Temple and Schur bounds for V₄ as a centred triangle

Site 1 is V³⁺ (s = 1); sites 2, 3, 4 are V⁴⁺ (s = 1/2). H = Σ J Sᵢ·Sⱼ over 6 bonds (model values, cm⁻¹):
J = 200 on 2–4, 3–4
J = 150 on 2–3
J = 60 on 1–2, 1–3
J = 50 on 1–4
Bound E(S), the lowest energy of total spin S, and find the ground state's spin.

Bounds are rounded outwards (lower ones down, upper ones up), and the squared elements w and the terms of Schur's sum are rounded up. Errors and differences come from the printed numbers.

With S(…) summing spins, H is H₀ = 150 S₂·S₃ + 200 S(2,3)·S₄ + 60 S₁·S(2,3,4) plus V = −10 S₁·S₄. If S(2,3) and S(2,3,4) have spins a and b, H₀ has Kambe's levels ε = −25 a(a+1) + 70 b(b+1) + 30 S(S+1) − 247.5. Also −10 S₁·S₄ ≥ −10×1×(1/2) = −5.

By Weyl, a sector's nth level is at least its nth ε − 5; ρ is this bound for n = 2. Its first Kambe state has ⟨H⟩ = η ≥ E, where each bond of V adds J × projection factors × the dot product of the groups it joins. V's squared elements w to other states follow from 6j symbols, and only nonzero ones are listed. Temple gives E ≥ η − Σw/(ρ − η) if η < ρ. The Schur complement gives E ≥ L if L < ρ and Σ w/(ε − 5 − L) ≤ η − L.

S = 1/2, 3 multiplets: (a, b) = (1, 1/2) at ε = −222.5, (0, 1/2) at −172.5, (1, 3/2) at −12.5.
  η = −222.5 − 10×(−1/3)×(−1) = −1355/6, between −225.83334 and −225.83333, and ρ = −177.5.
  To (1, 3/2) at −12.5: w = 10²×2/9 < 22.223
  Temple: E ≥ −225.83334 − 22.223/48.33333 ≥ −226.294.
  Schur: L = −225.94 works, as 22.223/208.44 ≤ 0.10662 ≤ 0.10666.

S = 3/2, 3 multiplets: (a, b) = (1, 1/2) at ε = −132.5, (0, 1/2) at −82.5, (1, 3/2) at 77.5.
  η = −132.5 − 10×(−1/3)×(1/2) = −785/6, between −130.8334 and −130.8333, and ρ = −87.5.
  To (1, 3/2) at 77.5: w = 10²×5/9 < 55.56
  Temple: E ≥ −130.8334 − 55.56/43.3333 ≥ −132.116.
  Schur: L = −131.107 works, as 55.56/203.607 ≤ 0.2729 ≤ 0.2736.

Diagonalization certifies −225.9336 ≤ E(1/2) ≤ −225.9335. Errors from that upper end, relative to η − E ≈ −225.83333 + 225.9335 = 0.10017, with Schur and Ritz keeping the lowest Kambe states exactly:
  Weyl: ≥ −227.5 (1564%)
  Temple: ≥ −226.294 (360%)
  1 to 2 states: ≥ −225.94 (6.5%), ≤ −225.83333 (100%)
Second-order perturbation theory, −225.83333 − 22.223/210 ≈ −225.9392, is too low by 5.7% of η − E.

For other spins Weyl gives E(5/2) ≥ 222.5 from (1, 3/2). So S = 1/2 is lowest, by between −131.107 + 225.9335 = 94.8265 and −130.8333 + 225.9336 = 95.1003 cm⁻¹.